Certified correlations of the spin-(1, ½) XXZ bond-alternating chain with a field along z

Each cell n ∈ ℤ has spins aₙ and bₙ of lengths 1 and ½ (ħ = 1), and

H = Σₙ [−(aˣₙbˣₙ + aʸₙbʸₙ) − 3 aᶻₙbᶻₙ + 2 (bˣₙaˣₙ₊₁ + bʸₙaʸₙ₊₁) + 6 bᶻₙaᶻₙ₊₁ − 0.5 (aᶻₙ + bᶻₙ)].

Bound the mean of O = aᶻₙ, averaged over n, in every ground state, and then other correlations.

Bounds, including those on probabilities, are rounded outwards (lower ones down, upper ones up). Widths and probabilities come from the printed bounds.

The spectrum of O runs from −1 to 1. A matrix-product state of bond dimension χ = 16 has energy at most U = −4.764784 per cell. A ground state of H is a trial state for H + tΣₙO, so if that operator's energy is at least L(t), then t⟨O⟩ ≥ L(t) − U.

For t = 1, that operator is the sum of the translates of

K = −0.6 (aˣ₁bˣ₁ + aʸ₁bʸ₁) − 0.4 (aˣ₂bˣ₂ + aʸ₂bʸ₂) − 0.1 aᶻ₁bᶻ₁ − 2.9 aᶻ₂bᶻ₂ + 1.05 (bˣ₁aˣ₂ + bʸ₁aʸ₂) + 0.95 (bˣ₂aˣ₃ + bʸ₂aʸ₃) + 4.8 bᶻ₁aᶻ₂ + 1.2 bᶻ₂aᶻ₃ + 0.25 aᶻ₂ + 0.25 aᶻ₃ − 0.25 bᶻ₁ − 0.25 bᶻ₂.

The lowest sectors of K begin at −4.772 for total Sᶻ = −1, −4.766 for 0 and −4.773 for 1. So ⟨O⟩ ≥ (−4.773 + 4.764784)/1 ≥ −0.009.

For t = −1, take

K = −0.48 (aˣ₁bˣ₁ + aʸ₁bʸ₁) − 0.52 (aˣ₂bˣ₂ + aʸ₂bʸ₂) − 0.1 aᶻ₁bᶻ₁ − 2.9 aᶻ₂bᶻ₂ + 0.9 (bˣ₁aˣ₂ + bʸ₁aʸ₂) + 1.1 (bˣ₂aˣ₃ + bʸ₂aʸ₃) + 3.68 bᶻ₁aᶻ₂ + 2.32 bᶻ₂aᶻ₃ − 0.82 aᶻ₂ − 0.68 aᶻ₃ − 0.38 bᶻ₁ − 0.12 bᶻ₂.

The lowest sectors of K begin at −4.787 for total Sᶻ = −1, −4.773 for 0 and −4.760 for 1. So ⟨O⟩ ≤ (−4.787 + 4.764784)/(−1) ≤ 0.023.

Averaged over translations, any state's density matrix on the consecutive sites b₁, a₂, b₂, a₃, b₃, a₄, b₄ (written b₁…b₄) has equal marginals on its first and last five spins. Minimizing the energy over all such matrices, at round values of t picked with hindsight from the optimization below, gives:

t | L(t) | ⟨O⟩
−0.5 | −4.7660 | ≤ 0.0025
−0.2 | −4.76505 | ≤ 0.0014
−0.1 | −4.76492 | ≤ 0.0014
0.1 | −4.76492 | ≥ −0.0014
0.2 | −4.76505 | ≥ −0.0014
0.5 | −4.7660 | ≥ −0.0025

With t optimized for each side, and shown rounded, the interval closes as follows. Each row rests on separate certificates, which are not printed. Widths are fractions of the operator's spectral range.

best cluster tried of each length, by L(0) | L(0) | best t (lower, upper) | ⟨O⟩ | width | time
a₁b₁a₂ | −4.787 | 1.5, −2.0 | −0.030 to 0.036 | 3.3% | 0.06 s
b₁…a₃ | −4.783 | 1.8, −1.8 | −0.019 to 0.019 | 1.9% | 0.09 s
a₁…a₃ | −4.76544 | 0.39, −0.39 | −0.0033 to 0.0034 | 0.34% | 0.2 s
a₁…b₃ | −4.76502 | 0.23, −0.23 | −0.0020 to 0.0020 | 0.20% | 0.5 s
b₁…b₄ | −4.764876 | 0.14, −0.14 | −0.0013 to 0.0013 | 0.13% | 2 s

Without any U, b₁…b₄ allows −1 to 1; with U = −4.49999 (χ = 1), −0.111 to 0.139; with U = −4.7629 (χ = 2), −0.006 to 0.006.

The same method bounds other means. The last two columns, from the density matrix that gives L(0) and from the trial state, are uncertified.

operator | spectral range | proved on b₁…b₄ | width | at L(0) | trial state
aˣₙbˣₙ + aʸₙbʸₙ | 1.414 | 0.0051 to 0.0074 | 0.16% | 0.0063 | 0.0061
aᶻₙbᶻₙ | 1 | 0.4468 to 0.4506 | 0.38% | 0.4487 | 0.4488
bˣₙaˣₙ₊₁ + bʸₙaʸₙ₊₁ | 1.414 | −0.2649 to −0.2551 | 0.69% | −0.2600 | −0.2598
bᶻₙaᶻₙ₊₁ | 1 | −0.4828 to −0.4813 | 0.15% | −0.4821 | −0.4821
aᶻₙ | 2 | −0.0013 to 0.0013 | 0.13% | 0.0000 | 0.0000
(aᶻₙ)² | 1 | 0.9629 to 0.9657 | 0.28% | 0.9643 | 0.9644
aᶻₙaᶻₙ₊₁ | 2 | −0.9333 to −0.9280 | 0.27% | −0.9307 | −0.9309
aˣₙaˣₙ₊₁ + aʸₙaʸₙ₊₁ | 2.828 | −0.043 to −0.027 | 0.57% | −0.035 | −0.033
bᶻₙbᶻₙ₊₁ | 0.5 | −0.2178 to −0.2153 | 0.50% | −0.2166 | −0.2167

These averages over n have consequences. The spin aₙ has z component 0 with mean probability 3.4 to 3.8%. The sign of ⟨aᶻₙ⟩ stays open.